What the relaxed density matrices get wrong

Example 1: dimethylformamide, in the valence orbitals of 6-31G

Dimethylformamide (C₃H₇NO, SMILES CN(C)C=O, with its heavy atoms numbered from the left). Its nuclei are fixed at these points, in Å:
C1 −0.739 −1.587 0
N −0.031 −0.336 0
C3 1.41 −0.41 0
C4 −0.646 0.858 0
O −0.092 1.931 0
H6 −0.479 −2.172 0.887
H7 −1.813 −1.407 0
H8 −0.479 −2.172 −0.887
H9 1.795 0.608 0
H10 1.766 −0.935 −0.889
H11 1.766 −0.935 0.889
H12 −1.748 0.758 0
We keep 30 electrons in 27 localized RHF/6-31G valence orbitals, freeze 10 core electrons and leave out everything beyond the span of the intrinsic atomic orbitals (built on a minimal ANO-RCC basis). Filled in Hartree–Fock: 1 = σ(C1–N), 2 = σ(C1–H6), 3 = σ(C1–H7), 4 = σ(C1–H8), 5 = pz(N), 6 = σ(N–C3), 7 = σ(N–C4), 8 = σ(C3–H9), 9 = σ(C3–H10), 10 = σ(C3–H11), 11 = σ(C4–O), 12 = πz(C4–O), 13 = σ(C4–H12), 14 = sp(O), 15 = p(O). Empty: 16 = σ*(C1–N), 17 = σ*(C1–H6), 18 = σ*(C1–H7), 19 = σ*(C1–H8), 20 = σ*(N–C3), 21 = σ*(N–C4), 22 = πz*(N–C4–O), 23 = σ*(C3–H9), 24 = σ*(C3–H10), 25 = σ*(C3–H11), 26 = σ*(C4–O), 27 = σ*(C4–H12).

H is the Hamiltonian in these orbitals, defined by its integrals rounded to doubles, and E₀ is its lowest singlet energy, in this finite basis and not the continuum. Energies are in millihartree, measured from the Hartree–Fock energy, rounded to −246.87327 hartree. Hartree–Fock means the solution that our iterations reach, which need not be the lowest. Bounds are proved, rounding errors included, and other numbers are only computed. The bounds are rounded outwards, and the windows between them come from the printed numbers. A solve can stop short of its optimum, usually by under 0.1 millihartree, so two solves of the same program can differ slightly.

A lower bound L comes from a semidefinite program that writes H − L as a sum of squares, plus terms that vanish at this electron number and spin. The P, Q and G conditions supply the squares O†O in which O is a sum of terms a_p a_q (P), of terms a†_p a†_q (Q), or of terms a†_p a_q and a constant (G). The T2′ condition supplies (C + u)†(C + u) + (C + v)(C + v)†, whose three-body parts cancel. Here C is a sum of cubic terms a†_p a_q a_r, and u and v are sums of single annihilators. The T1 condition supplies C†C + CC† with C a sum of terms a_p a_q a_r. For a singlet, T1 and T2′ each split by the spin of C, into a doublet and a quartet part. The quartet part of T2′ has no u or v, so it is plain T2. The dual program minimizes the energy over one- and two-electron density matrices that give the vanishing terms a zero mean and no allowed square a negative one. No real state need have these relaxed density matrices. A square's mean is a quadratic form in its coefficients, so each condition says that this form's matrix has no negative eigenvalue. To write it, we normal-order the terms with respect to Hartree–Fock, and count distinct products of spin-orbital operators as orthonormal.

An upper bound comes from a trial state, for which we try two or more choices of orbitals and starting point, suggested by a rough solve with the whole T2′ doublet, and keep the most promising. Apart from the bound, we compute the state's second-order perturbation correction, from a random sample of its terms if there are too many to sum. After the rough solve, each solve starts near the trial state's density matrices or from an earlier solution, so a relaxed value that hardly affects the lower bound can stay too close to the trial state's.

A selected-CI trial state of about 2 million determinants in localized orbitals gives E₀ ≤ −314.2, and second-order perturbation theory would lower its energy by 1.3. In the tables of lower bounds, each row adds its own conditions to P, Q and G. T2′ there means its doublet part. Some rows restrict the index triples pqr of C, but not u and v. Occupied means filled in Hartree–Fock. Before the bound comes the lowest eigenvalue of the added matrix at the relaxed density matrices of P, Q and G, in thousandths. A negative eigenvalue is a violation, and any above −0.05 is shown as 0.
conditions | T2′ triples | lowest eigenvalue | E₀ ≥ | window
(a) P, Q and G alone | 0 | – | −431.1 | 116.9
(b) T2 quartet | – | −11.9 | −376.4 | 62.2
(c) T2′ with at least one index occupied | 17955 | −43.8 | −320.8 | 6.6
(d) T2′ in full | 19683 | −47.6 | −318.8 | 4.6

To see how each relaxation gets below the truth, we compare its density matrices with the trial state's, which are themselves only approximate. Write H as its Hartree–Fock energy plus the Fock operator and the repulsion, both normal-ordered with respect to Hartree–Fock. The class (pq|rs) holds the repulsion's terms that move one electron from q to p and another from s to r, and their adjoints, where f is a filled spin orbital and e an empty one. These are their means.
part of H | trial state | (a) | (b) | (c) | (d)
Fock operator | 408.0 | 591.1 | 536.9 | 434.2 | 427.5
(fe|fe), double excitations | −611.6 | −849.3 | −740.4 | −628.5 | −624.3
(fe|ef), exchange between a hole and a particle | 105.5 | 177.2 | 143.6 | 110.9 | 109.0
(ff|ee), attraction between a hole and a particle | −417.6 | −1477.6 | −1069.0 | −455.4 | −439.6
(ff|ff), scattering of two holes | 116.2 | 589.3 | 393.3 | 127.7 | 121.3
(ee|ee), scattering of two particles | 108.7 | 579.2 | 394.6 | 118.3 | 113.8
(ff|fe), a hole making a particle–hole pair | −17.1 | −25.7 | −17.5 | −19.3 | −18.6
(ee|fe), a particle making a particle–hole pair | −6.3 | −15.3 | −17.6 | −8.6 | −8.0
total, before rounding | −314.3 | −431.1 | −376.2 | −320.7 | −318.8

The Fock operator charges for moving electrons. These are the changes in occupation from Hartree–Fock, in thousandths, for some of the orbitals.
orbital | trial state | (a) | (b) | (c) | (d)
1 σ(C1–N) | −24 | −35 | −31 | −26 | −26
2 σ(C1–H6) | −22 | −31 | −29 | −24 | −23
5 pz(N) | −27 | −54 | −47 | −31 | −30
6 σ(N–C3) | −25 | −35 | −32 | −26 | −26
7 σ(N–C4) | −21 | −30 | −27 | −22 | −22
11 σ(C4–O) | −18 | −23 | −21 | −19 | −19
12 πz(C4–O) | −49 | −64 | −60 | −52 | −51
13 σ(C4–H12) | −23 | −32 | −31 | −24 | −24
14 sp(O) | −4.3 | −7.4 | −6.9 | −4.8 | −4.7
15 p(O) | −12 | −28 | −23 | −14 | −13
16 σ*(C1–N) | 27 | 40 | 40 | 29 | 28
17 σ*(C1–H6) | 23 | 32 | 29 | 24 | 24
20 σ*(N–C3) | 26 | 40 | 40 | 29 | 28
21 σ*(N–C4) | 27 | 36 | 35 | 30 | 29
22 πz*(N–C4–O) | 73 | 123 | 104 | 79 | 78
26 σ*(C4–O) | 23 | 30 | 29 | 25 | 24
27 σ*(C4–H12) | 25 | 33 | 32 | 27 | 27

Next we sort the amplitudes ⟨a†_a↑ a†_b↓ a_j↓ a_i↑⟩ of the double excitations by their size in the trial state. The entries are the sums of their squares, in thousandths.
size (leaving out those under 0.0003) | number | trial state | (a) | (b) | (c) | (d)
over 0.03 | 17 | 99.3 | 145 | 117 | 101 | 101
0.01 to 0.03 | 104 | 24.7 | 46.5 | 42.5 | 26.3 | 26.0
0.003 to 0.01 | 495 | 13.5 | 93.8 | 37.1 | 15.5 | 15.0
0.001 to 0.003 | 1344 | 3.98 | 38.4 | 15.6 | 4.94 | 4.70
0.0003 to 0.001 | 3801 | 1.21 | 27.1 | 10.9 | 1.72 | 1.62

Last, in each class, some of the single means that P, Q and G get most wrong. Each is of a†_p↑ a†_r↓ a_s↓ a_q↑, normal-ordered and in thousandths, and comes after its coefficient (pq|rs) in H.

Double excitations:
p,q,r,s | (pq|rs) | trial state | (a) | (b) | (c) | (d)
1,17,4,18: σ(C1–N), σ*(C1–H6), σ(C1–H8), σ*(C1–H7) | −9 | 3.9 | 28.4 | 11.7 | 4.3 | 4.3
2,16,3,19: σ(C1–H6), σ*(C1–N), σ(C1–H7), σ*(C1–H8) | −11 | 5.5 | 30.9 | 14.8 | 6.1 | 6.0
2,18,4,16: σ(C1–H6), σ*(C1–H7), σ(C1–H8), σ*(C1–N) | −11 | 5.5 | 30.7 | 15.3 | 6.1 | 6.0
3,16,4,17: σ(C1–H7), σ*(C1–N), σ(C1–H8), σ*(C1–H6) | −11 | 5.4 | 30.7 | 14.6 | 6.0 | 5.9
6,25,8,24: σ(N–C3), σ*(C3–H11), σ(C3–H9), σ*(C3–H10) | −9 | 4.0 | 28.9 | 11.8 | 4.4 | 4.3
6,24,10,23: σ(N–C3), σ*(C3–H10), σ(C3–H11), σ*(C3–H9) | −9 | 3.8 | 28.5 | 11.5 | 4.2 | 4.2

Exchange between a hole and a particle:
p,q,r,s | (pq|rs) | trial state | (a) | (b) | (c) | (d)
5,22,21,7: pz(N), πz*(N–C4–O), σ*(N–C4), σ(N–C4) | 83 | 5.0 | 7.8 | 6.2 | 5.2 | 5.1
5,22,22,5: pz(N), πz*(N–C4–O), πz*(N–C4–O), pz(N) | 74 | 5.7 | 11.0 | 7.0 | 6.5 | 6.2
5,22,27,6: pz(N), πz*(N–C4–O), σ*(C4–H12), σ(N–C3) | 10 | 0.7 | 3.3 | 1.8 | 0.8 | 0.8
12,22,21,15: πz(C4–O), πz*(N–C4–O), σ*(N–C4), p(O) | 46 | 5.4 | 7.8 | 6.7 | 5.7 | 5.6

Attraction between a hole and a particle:
p,q,r,s | (pq|rs) | trial state | (a) | (b) | (c) | (d)
5,5,16,16: pz(N), pz(N), σ*(C1–N), σ*(C1–N) | 485 | −1.2 | −9.5 | −6.2 | −1.7 | −1.5
5,5,20,20: pz(N), pz(N), σ*(N–C3), σ*(N–C3) | 482 | −1.2 | −9.2 | −6.3 | −1.6 | −1.5
5,5,22,22: pz(N), pz(N), πz*(N–C4–O), πz*(N–C4–O) | 382 | −5.0 | −14.2 | −12.9 | −5.5 | −5.4

Scattering of two holes:
p,q,r,s | (pq|rs) | trial state | (a) | (b) | (c) | (d)
5,5,5,5: pz(N), pz(N), pz(N), pz(N) | 596 | 4.8 | 14.2 | 10.1 | 5.3 | 5.1
7,7,7,7: σ(N–C4), σ(N–C4), σ(N–C4), σ(N–C4) | 795 | 4.2 | 10.5 | 6.2 | 4.4 | 4.3
13,13,13,13: σ(C4–H12), σ(C4–H12), σ(C4–H12), σ(C4–H12) | 698 | 8.6 | 14.9 | 11.1 | 8.8 | 8.7

Scattering of two particles:
p,q,r,s | (pq|rs) | trial state | (a) | (b) | (c) | (d)
16,16,20,20: σ*(C1–N), σ*(C1–N), σ*(N–C3), σ*(N–C3) | 420 | 1.0 | 9.0 | 6.7 | 1.4 | 1.1
16,16,22,22: σ*(C1–N), σ*(C1–N), πz*(N–C4–O), πz*(N–C4–O) | 291 | 1.3 | 11.9 | 9.9 | 1.5 | 1.6
20,20,22,22: σ*(N–C3), σ*(N–C3), πz*(N–C4–O), πz*(N–C4–O) | 296 | 1.3 | 11.1 | 10.1 | 1.6 | 1.6
22,22,22,22: πz*(N–C4–O), πz*(N–C4–O), πz*(N–C4–O), πz*(N–C4–O) | 523 | 20.1 | 28.8 | 29.5 | 21.0 | 20.6

A hole making a particle–hole pair:
p,q,r,s | (pq|rs) | trial state | (a) | (b) | (c) | (d)
5,5,5,22: pz(N), pz(N), pz(N), πz*(N–C4–O) | 103 | −3.0 | −6.7 | −4.8 | −3.6 | −3.4
5,5,8,18: pz(N), pz(N), σ(C3–H9), σ*(C1–H7) | 1 | 0.0 | −2.5 | −0.3 | 0.0 | 0.0

A particle making a particle–hole pair:
p,q,r,s | (pq|rs) | trial state | (a) | (b) | (c) | (d)
12,20,22,18: πz(C4–O), σ*(N–C3), πz*(N–C4–O), σ*(C1–H7) | 0 | 0.0 | −2.5 | −0.2 | 0.0 | 0.0
12,21,22,21: πz(C4–O), σ*(N–C4), πz*(N–C4–O), σ*(N–C4) | −14 | 0.2 | 3.2 | 1.4 | 0.3 | 0.3
13,22,22,26: σ(C4–H12), πz*(N–C4–O), πz*(N–C4–O), σ*(C4–O) | 17 | −0.3 | −3.7 | −1.4 | −0.4 | −0.4
13,22,22,27: σ(C4–H12), πz*(N–C4–O), πz*(N–C4–O), σ*(C4–H12) | 25 | −1.1 | −4.0 | −2.6 | −1.4 | −1.3

With P, Q and G alone, 14 of the 25 errors here that have a nonzero coefficient lower the energy. Over whole classes, that relaxation's errors are 183.1 in the Fock operator, −237.7 in the double excitations, 71.7 in the exchange, −1060.0 + 473.1 + 470.5 = −116.4 in the attraction and scattering together, and −8.6 − 9.0 = −17.6 in the last two classes.

Example 2: the molecule C₃H₅NO (SMILES CC(=N)C=O) with the three bonds at C2 each 32° out of plane, in the valence orbitals of 6-31G

The definitions and methods carry over from above, with every symbol now referring to this example.

The molecule C₃H₅NO (SMILES CC(=N)C=O, with its heavy atoms numbered from the left), with the three bonds at C2 each 32° out of plane. Its nuclei are fixed at these points, in Å:
C1 0.055 1.108 −0.617
C2 −0.725 −0.158 −0.461
N −0.018 −0.928 −1.166
C4 0.026 −0.533 0.777
O 0.342 0.236 1.642
H6 0.305 1.298 −1.658
H7 0.967 1.042 −0.026
H8 −0.526 1.939 −0.22
H9 0.245 −0.567 −2.082
H10 0.265 −1.61 0.818
We keep 28 electrons in 25 localized RHF/6-31G valence orbitals, freeze 10 core electrons and leave out everything beyond the span of the intrinsic atomic orbitals (built on a minimal ANO-RCC basis). Filled in Hartree–Fock: 1 = σ(C1–C2), 2 = σ(C1–H6), 3 = σ(C1–H7), 4 = σ(C1–H8), 5 = σ(C2–N), 6 = π(C2–N), 7 = σ(C2–C4), 8 = sp(N), 9 = σ(N–H9), 10 = σ(C4–O), 11 = π(C4–O), 12 = σ(C4–H10), 13 = sp(O), 14 = p(O). Empty: 15 = σ*(C1–C2), 16 = σ*(C1–H6), 17 = σ*(C1–H7), 18 = σ*(C1–H8), 19 = σ*(C2–N), 20 = π*(C2–N), 21 = σ*(C2–C4), 22 = σ*(N–H9), 23 = σ*(C4–O), 24 = π*(C4–O), 25 = σ*(C4–H10).

Energies are in millihartree, measured from the Hartree–Fock energy, rounded to −245.48399 hartree.

We use the doublet part of T2′, in which C has spin ½ and is a sum of terms E_pq a_r, where E_pq = a†_p↑ a_q↑ + a†_p↓ a_q↓.

A selected-CI trial state of about 2 million determinants in localized orbitals gives E₀ ≤ −334.8, and second-order perturbation theory would lower its energy by 1.7.
conditions | T2′ triples | lowest eigenvalue | E₀ ≥ | window
(a) P, Q and G alone | 0 | – | −460.9 | 126.1
(b) T2′ with p occupied | 8750 | −48.7 | −381.5 | 46.7
(c) T2′ in full | 15625 | −61.0 | −340.9 | 6.1

part of H | trial state | (a) | (b) | (c)
Fock operator | 433.3 | 647.3 | 558.6 | 459.5
(fe|fe), double excitations | −643.0 | −890.2 | −726.1 | −658.4
(fe|ef), exchange between a hole and a particle | 134.3 | 222.8 | 169.2 | 139.3
(ff|ee), attraction between a hole and a particle | −513.9 | −1644.3 | −889.5 | −548.6
(ff|ff), scattering of two holes | 141.4 | 630.5 | 283.7 | 150.1
(ee|ee), scattering of two particles | 138.3 | 631.5 | 284.8 | 147.5
(ff|fe), a hole making a particle–hole pair | −15.4 | −29.5 | −21.5 | −17.6
(ee|fe), a particle making a particle–hole pair | −9.9 | −29.0 | −40.5 | −12.6
total, before rounding | −334.8 | −460.8 | −381.4 | −340.8

These are the changes in occupation from Hartree–Fock, in thousandths, for some of the orbitals.
orbital | trial state | (a) | (b) | (c)
1 σ(C1–C2) | −30 | −50 | −49 | −33
2 σ(C1–H6) | −22 | −33 | −31 | −23
3 σ(C1–H7) | −23 | −36 | −33 | −25
4 σ(C1–H8) | −23 | −34 | −31 | −24
5 σ(C2–N) | −20 | −30 | −26 | −21
6 π(C2–N) | −112 | −131 | −130 | −116
7 σ(C2–C4) | −29 | −50 | −51 | −32
8 sp(N) | −11 | −46 | −30 | −14
9 σ(N–H9) | −24 | −34 | −32 | −25
10 σ(C4–O) | −18 | −25 | −21 | −19
11 π(C4–O) | −71 | −92 | −84 | −74
12 σ(C4–H10) | −24 | −38 | −37 | −25
13 sp(O) | −4.8 | −9.6 | −7.3 | −5.4
14 p(O) | −12 | −43 | −27 | −15
15 σ*(C1–C2) | 29 | 48 | 38 | 32
16 σ*(C1–H6) | 22 | 33 | 25 | 24
17 σ*(C1–H7) | 23 | 35 | 26 | 24
19 σ*(C2–N) | 22 | 32 | 24 | 24
20 π*(C2–N) | 119 | 210 | 221 | 126
21 σ*(C2–C4) | 34 | 50 | 41 | 37
22 σ*(N–H9) | 26 | 36 | 29 | 27
23 σ*(C4–O) | 23 | 31 | 25 | 24
24 π*(C4–O) | 77 | 109 | 107 | 83
25 σ*(C4–H10) | 25 | 37 | 28 | 27

Next we sort the amplitudes ⟨a†_a↑ a†_b↓ a_j↓ a_i↑⟩ of the double excitations by their size in the trial state.
size (leaving out those under 0.0003) | number | trial state | (a) | (b) | (c)
over 0.03 | 16 | 126 | 165 | 134 | 127
0.01 to 0.03 | 119 | 31.3 | 61.7 | 41.3 | 33.3
0.003 to 0.01 | 560 | 15.1 | 87.5 | 32.5 | 17.3
0.001 to 0.003 | 1715 | 5.16 | 46.1 | 12.9 | 6.37
0.0003 to 0.001 | 4471 | 1.44 | 36.5 | 6.14 | 2.03

Last, in each class, some of the single means that P, Q and G get most wrong.

Double excitations:
p,q,r,s | (pq|rs) | trial state | (a) | (b) | (c)
1,17,2,18: σ(C1–C2), σ*(C1–H7), σ(C1–H6), σ*(C1–H8) | −9 | 4.3 | 31.0 | 8.7 | 4.8
1,18,3,16: σ(C1–C2), σ*(C1–H8), σ(C1–H7), σ*(C1–H6) | −10 | 4.4 | 30.3 | 8.8 | 4.8
1,16,4,17: σ(C1–C2), σ*(C1–H6), σ(C1–H8), σ*(C1–H7) | −9 | 4.3 | 28.9 | 8.8 | 4.8
2,18,3,15: σ(C1–H6), σ*(C1–H8), σ(C1–H7), σ*(C1–C2) | −10 | 5.1 | 29.1 | 9.7 | 5.6
2,17,4,15: σ(C1–H6), σ*(C1–H7), σ(C1–H8), σ*(C1–C2) | −11 | 5.1 | 30.1 | 9.1 | 5.6
3,15,4,16: σ(C1–H7), σ*(C1–C2), σ(C1–H8), σ*(C1–H6) | −11 | 5.3 | 29.8 | 9.5 | 5.8
6,24,6,24: π(C2–N), π*(C4–O), π(C2–N), π*(C4–O) | 22 | −9.2 | −38.5 | −21.0 | −10.3
8,19,8,22: sp(N), σ*(C2–N), sp(N), σ*(N–H9) | 21 | −9.9 | −35.1 | −19.0 | −10.5

Exchange between a hole and a particle:
p,q,r,s | (pq|rs) | trial state | (a) | (b) | (c)
6,24,21,7: π(C2–N), π*(C4–O), σ*(C2–C4), σ(C2–C4) | −38 | −2.3 | −7.5 | −4.3 | −2.4
11,20,20,11: π(C4–O), π*(C2–N), π*(C2–N), π(C4–O) | 2 | 0.1 | 8.2 | 3.1 | 0.4
14,20,20,14: p(O), π*(C2–N), π*(C2–N), p(O) | 3 | 0.7 | 9.5 | 4.6 | 1.3

Attraction between a hole and a particle:
p,q,r,s | (pq|rs) | trial state | (a) | (b) | (c)
6,6,20,20: π(C2–N), π(C2–N), π*(C2–N), π*(C2–N) | 496 | −44.4 | −56.0 | −56.0 | −45.7
6,6,24,24: π(C2–N), π(C2–N), π*(C4–O), π*(C4–O) | 276 | −2.5 | −21.0 | −8.4 | −2.7
7,7,24,24: σ(C2–C4), σ(C2–C4), π*(C4–O), π*(C4–O) | 436 | −1.7 | −12.8 | −7.0 | −2.1
8,8,20,20: sp(N), sp(N), π*(C2–N), π*(C2–N) | 502 | −2.6 | −16.1 | −9.8 | −3.3

Scattering of two holes:
p,q,r,s | (pq|rs) | trial state | (a) | (b) | (c)
6,6,11,11: π(C2–N), π(C2–N), π(C4–O), π(C4–O) | 219 | 2.8 | 14.2 | 6.1 | 3.1
7,7,7,7: σ(C2–C4), σ(C2–C4), σ(C2–C4), σ(C2–C4) | 691 | 7.7 | 17.7 | 12.8 | 7.9

Scattering of two particles:
p,q,r,s | (pq|rs) | trial state | (a) | (b) | (c)
20,20,24,24: π*(C2–N), π*(C2–N), π*(C4–O), π*(C4–O) | 266 | 3.2 | 26.8 | 18.2 | 4.1
24,24,24,24: π*(C4–O), π*(C4–O), π*(C4–O), π*(C4–O) | 549 | 24.7 | 35.9 | 29.3 | 25.1

A hole making a particle–hole pair:
p,q,r,s | (pq|rs) | trial state | (a) | (b) | (c)
6,14,6,20: π(C2–N), p(O), π(C2–N), π*(C2–N) | −10 | −2.6 | −6.1 | −4.3 | −3.5
6,11,24,11: π(C2–N), π(C4–O), π*(C4–O), π(C4–O) | 16 | −3.5 | 0.1 | −1.9 | −3.6

A particle making a particle–hole pair:
p,q,r,s | (pq|rs) | trial state | (a) | (b) | (c)
6,24,20,20: π(C2–N), π*(C4–O), π*(C2–N), π*(C2–N) | −49 | 1.1 | 12.6 | 13.3 | 1.7
8,20,20,22: sp(N), π*(C2–N), π*(C2–N), σ*(N–H9) | 12 | −0.1 | −4.6 | −3.5 | −0.2

With P, Q and G alone, 14 of the 23 errors here that have a nonzero coefficient lower the energy. Over whole classes, that relaxation's errors are 214.0 in the Fock operator, −247.2 in the double excitations, 88.5 in the exchange, −1130.4 + 489.1 + 493.2 = −148.1 in the attraction and scattering together, and −14.1 − 19.1 = −33.2 in the last two classes.

Example 3: the cation C₂H₃N₂O⁺ (SMILES C=N[C+]=NO) with its C3–N4 bond stretched to 1.35 Å, in the valence orbitals of 6-31G

The definitions and methods carry over from above, with every symbol now referring to this example.

The cation C₂H₃N₂O⁺ (SMILES C=N[C+]=NO, with its heavy atoms numbered from the left), with its C3–N4 bond stretched from 1.19 to 1.35 Å. Its nuclei are fixed at these points, in Å:
C1 −0.039 −2.517 0
N2 0.228 −1.292 0
C3 0.012 −0.087 0
N4 −0.329 1.219 0
O 0.206 2.397 0
H6 −1.058 −2.896 0
H7 0.786 −3.223 0
H8 −0.502 3.078 0
We keep 26 electrons in 23 localized RHF/6-31G valence orbitals, freeze 10 core electrons and leave out everything beyond the span of the intrinsic atomic orbitals (built on a minimal ANO-RCC basis). Filled in Hartree–Fock: 1 = σ(C1–N2), 2 = πz(C1–N2), 3 = σ(C1–H6), 4 = σ(C1–H7), 5 = σ(N2–C3), 6 = π(N2–C3), 7 = σ(C3–N4), 8 = πz(C3–N4), 9 = sp(N4), 10 = σ(N4–O), 11 = sp(O), 12 = pz(O), 13 = σ(O–H8). Empty: 14 = σ*(C1–N2), 15 = πz*(C1–N2), 16 = σ*(C1–H6), 17 = σ*(C1–H7), 18 = σ*(N2–C3), 19 = π*(N2–C3), 20 = σ*(C3–N4), 21 = πz*(C3–N4), 22 = σ*(N4–O), 23 = σ*(O–H8).

Energies are in millihartree, measured from the Hartree–Fock energy, rounded to −260.65084 hartree.

We use the doublet part of T2′, in which C has spin ½ and is a sum of terms E_pq a_r, where E_pq = a†_p↑ a_q↑ + a†_p↓ a_q↓.

A selected-CI trial state of about 2 million determinants in localized orbitals gives E₀ ≤ −363.8, and second-order perturbation theory would lower its energy by 1.9.
conditions | T2′ triples | lowest eigenvalue | E₀ ≥ | window
(a) P, Q and G alone | 0 | – | −490.4 | 126.6
(b) T2′ with at least two indices occupied | 7267 | −50.1 | −417.4 | 53.6
(c) T2′ with p occupied | 6877 | −44.6 | −415.1 | 51.3
(d) T2′ in full | 12167 | −66.0 | −372.6 | 8.8

part of H | trial state | (a) | (b) | (c) | (d)
Fock operator | 471.4 | 691.2 | 642.6 | 615.4 | 513.6
(fe|fe), double excitations | −684.3 | −929.1 | −771.3 | −772.4 | −702.9
(fe|ef), exchange between a hole and a particle | 165.4 | 269.6 | 221.8 | 219.4 | 174.1
(ff|ee), attraction between a hole and a particle | −577.8 | −1587.2 | −1003.6 | −968.8 | −642.8
(ff|ff), scattering of two holes | 161.3 | 586.0 | 310.1 | 303.3 | 178.4
(ee|ee), scattering of two particles | 153.7 | 574.5 | 304.8 | 303.8 | 171.5
(ff|fe), a hole making a particle–hole pair | −35.1 | −58.6 | −59.6 | −52.4 | −40.7
(ee|fe), a particle making a particle–hole pair | −18.4 | −36.7 | −62.1 | −63.5 | −23.7
total, before rounding | −363.8 | −490.3 | −417.3 | −415.1 | −372.6

These are the changes in occupation from Hartree–Fock, in thousandths, for some of the orbitals.
orbital | trial state | (a) | (b) | (c) | (d)
1 σ(C1–N2) | −19 | −27 | −20 | −24 | −20
2 πz(C1–N2) | −77 | −101 | −99 | −95 | −83
3 σ(C1–H6) | −24 | −38 | −32 | −37 | −26
5 σ(N2–C3) | −19 | −27 | −21 | −24 | −20
6 π(N2–C3) | −53 | −94 | −91 | −82 | −60
7 σ(C3–N4) | −33 | −43 | −38 | −41 | −35
8 πz(C3–N4) | −123 | −162 | −186 | −159 | −133
9 sp(N4) | −42 | −84 | −83 | −75 | −50
10 σ(N4–O) | −32 | −42 | −38 | −40 | −35
11 sp(O) | −9 | −21 | −19 | −17 | −11
12 pz(O) | −30 | −55 | −62 | −48 | −36
13 σ(O–H8) | −21 | −28 | −25 | −26 | −22
14 σ*(C1–N2) | 21 | 30 | 29 | 24 | 22
15 πz*(C1–N2) | 112 | 195 | 171 | 188 | 126
16 σ*(C1–H6) | 22 | 34 | 29 | 25 | 23
18 σ*(N2–C3) | 22 | 33 | 33 | 28 | 24
19 π*(N2–C3) | 92 | 128 | 146 | 133 | 105
20 σ*(C3–N4) | 36 | 52 | 54 | 46 | 40
21 πz*(C3–N4) | 118 | 162 | 164 | 157 | 128
22 σ*(N4–O) | 40 | 59 | 61 | 52 | 44
23 σ*(O–H8) | 22 | 33 | 30 | 25 | 23

Next we sort the amplitudes ⟨a†_a↑ a†_b↓ a_j↓ a_i↑⟩ of the double excitations by their size in the trial state.
size (leaving out those under 0.0003) | number | trial state | (a) | (b) | (c) | (d)
over 0.03 | 31 | 129 | 187 | 149 | 146 | 132
0.01 to 0.03 | 145 | 38.6 | 88.8 | 57.5 | 55.7 | 42.1
0.003 to 0.01 | 569 | 17.7 | 78.0 | 31.2 | 33.4 | 20.3
0.001 to 0.003 | 1156 | 3.82 | 34.7 | 9.06 | 8.83 | 4.81
0.0003 to 0.001 | 2065 | 0.73 | 16 | 2.3 | 2.6 | 1.1

Last, in each class, some of the single means that P, Q and G get most wrong.

Double excitations:
p,q,r,s | (pq|rs) | trial state | (a) | (b) | (c) | (d)
3,14,3,17: σ(C1–H6), σ*(C1–N2), σ(C1–H6), σ*(C1–H7) | −18 | 6.4 | 31.5 | 9.6 | 17.1 | 6.8
4,14,4,16: σ(C1–H7), σ*(C1–N2), σ(C1–H7), σ*(C1–H6) | −18 | 6.1 | 29.7 | 9.2 | 16.3 | 6.5
5,18,5,18: σ(N2–C3), σ*(N2–C3), σ(N2–C3), σ*(N2–C3) | 165 | −48.8 | −71.7 | −54.3 | −55.5 | −49.7
6,19,6,19: π(N2–C3), π*(N2–C3), π(N2–C3), π*(N2–C3) | 127 | −103.4 | −130.0 | −117.2 | −116.8 | −104.8
7,20,7,20: σ(C3–N4), σ*(C3–N4), σ(C3–N4), σ*(C3–N4) | 175 | −67.5 | −90.5 | −75.9 | −76.0 | −68.9
9,19,9,19: sp(N4), π*(N2–C3), sp(N4), π*(N2–C3) | 64 | −48.3 | −72.7 | −63.0 | −65.5 | −50.9

Exchange between a hole and a particle:
p,q,r,s | (pq|rs) | trial state | (a) | (b) | (c) | (d)
2,21,19,6: πz(C1–N2), πz*(C3–N4), π*(N2–C3), π(N2–C3) | −53 | −7.2 | −14.7 | −11.7 | −12.7 | −8.0
2,21,21,2: πz(C1–N2), πz*(C3–N4), πz*(C3–N4), πz(C1–N2) | 37 | 5.6 | 14.0 | 8.1 | 8.4 | 6.7
8,15,15,8: πz(C3–N4), πz*(C1–N2), πz*(C1–N2), πz(C3–N4) | 26 | 7.0 | 13.8 | 9.9 | 9.9 | 8.6
12,15,15,12: pz(O), πz*(C1–N2), πz*(C1–N2), pz(O) | 9 | 3.9 | 10.5 | 7.1 | 7.1 | 5.1

Attraction between a hole and a particle:
p,q,r,s | (pq|rs) | trial state | (a) | (b) | (c) | (d)
6,6,15,15: π(N2–C3), π(N2–C3), πz*(C1–N2), πz*(C1–N2) | 386 | −3.0 | −19.7 | −8.9 | −8.1 | −4.0
6,6,19,19: π(N2–C3), π(N2–C3), π*(N2–C3), π*(N2–C3) | 472 | −14.9 | −29.6 | −24.5 | −22.7 | −16.8
8,8,15,15: πz(C3–N4), πz(C3–N4), πz*(C1–N2), πz*(C1–N2) | 223 | −11.7 | −26.6 | −23.5 | −24.9 | −13.0
8,8,21,21: πz(C3–N4), πz(C3–N4), πz*(C3–N4), πz*(C3–N4) | 480 | −32.7 | −47.1 | −44.5 | −42.1 | −35.5

Scattering of two holes:
p,q,r,s | (pq|rs) | trial state | (a) | (b) | (c) | (d)
6,6,6,6: π(N2–C3), π(N2–C3), π(N2–C3), π(N2–C3) | 579 | 13.4 | 24.3 | 19.3 | 20.1 | 14.0
6,6,9,9: π(N2–C3), π(N2–C3), sp(N4), sp(N4) | 237 | 0.7 | 14.4 | 7.0 | 6.0 | 1.3

Scattering of two particles:
p,q,r,s | (pq|rs) | trial state | (a) | (b) | (c) | (d)
15,15,19,19: πz*(C1–N2), πz*(C1–N2), π*(N2–C3), π*(N2–C3) | 305 | 4.8 | 28.8 | 17.8 | 16.1 | 7.1
15,15,21,21: πz*(C1–N2), πz*(C1–N2), πz*(C3–N4), πz*(C3–N4) | 242 | 9.7 | 26.8 | 19.4 | 22.5 | 11.7

A hole making a particle–hole pair:
p,q,r,s | (pq|rs) | trial state | (a) | (b) | (c) | (d)
2,8,2,15: πz(C1–N2), πz(C3–N4), πz(C1–N2), πz*(C1–N2) | −24 | −4.6 | −9.5 | −6.1 | −6.0 | −5.1
6,6,6,19: π(N2–C3), π(N2–C3), π(N2–C3), π*(N2–C3) | 96 | −5.7 | −10.1 | −10.2 | −8.9 | −6.5
9,9,9,19: sp(N4), sp(N4), sp(N4), π*(N2–C3) | −134 | 4.7 | 9.7 | 7.8 | 7.9 | 5.6

A particle making a particle–hole pair:
p,q,r,s | (pq|rs) | trial state | (a) | (b) | (c) | (d)
2,15,15,15: πz(C1–N2), πz*(C1–N2), πz*(C1–N2), πz*(C1–N2) | 26 | −10.4 | −16.7 | −14.6 | −18.7 | −11.4
8,15,15,21: πz(C3–N4), πz*(C1–N2), πz*(C1–N2), πz*(C3–N4) | −13 | −5.6 | −0.3 | −3.1 | 0.1 | −5.3

With P, Q and G alone, 14 of the 23 errors here that have a nonzero coefficient lower the energy. Over whole classes, that relaxation's errors are 219.8 in the Fock operator, −244.8 in the double excitations, 104.2 in the exchange, −1009.4 + 424.7 + 420.8 = −163.9 in the attraction and scattering together, and −23.5 − 18.3 = −41.8 in the last two classes.